A wire with two sharp bends

A hard-walled strip of width 1 has mitred corners. Its centre line comes from infinity, turns 150° left at A, runs 4, turns 135° right at B, and goes on for ever. Bound the eigenvalues λₙ of −∇² below the continuum's edge π².

Bounds are rounded outwards (lower ones down, upper ones up), and the sector's radius is rounded down. Gaps and binding energies come from the printed numbers.

A 30° sector of radius 3.863 fits into the outer corner at A, out to the inner corner. The first zero of J₆ is below 9.937, so λ₁ ≤ (9.937/3.863)² ≤ 6.618, which is already below the edge.

Let the two leads start 1/4 beyond the first and last inner corners. Cut each lead off. A hard wall at the cut raises the levels. A Robin wall with the coefficient κ = √(t − ε), where t is that lead's threshold, can only lower any level that lies below the energy ε. With ε at the edge, finite elements (Lehmann–Goerisch from below, Ritz from above) bracket the count:

lead kept, in widths | Robin levels ≥ | hard levels ≤ | count | time
0 | 5.642, 6.683, 10.23 | 6.013, 7.386, 10.82 | 2 | 0.4 s
1/2 | 5.792, 6.931, 10.14 | 5.850, 7.060, 10.61 | 2 | 0.4 s
3/2 | 5.816, 6.989, 10.07 | 5.826, 6.998, 10.41 | 2 | 0.5 s

Putting ε at each level gives the lower bounds below, and trial tails that decay at the rate κ give the upper ones. Binding is the edge minus the upper bound.

n | κ | lower | upper | binding/edge | gap/binding
1 | 2.01 | 5.812 | 5.824 | 41.0% | 0.30%
2 | 1.695 | 6.99327 | 6.99416 | 29.1% | 0.031%

The earlier Robin levels give the slightly better λ₁ ≥ 5.816.

By these tables, exactly two levels lie below the edge. By the same method, a lone bend has its lowest level in [6.9769, 6.9784] at 135° and [5.8233, 5.8309] at 150°. So by the upper bounds λ₁ binds 1.00 times as strongly as the sharpest bend alone. The table gives the trial probabilities (uncertified).

n | AB | both ends
1 | 50.3% | 49.7%
2 | 49.2% | 50.8%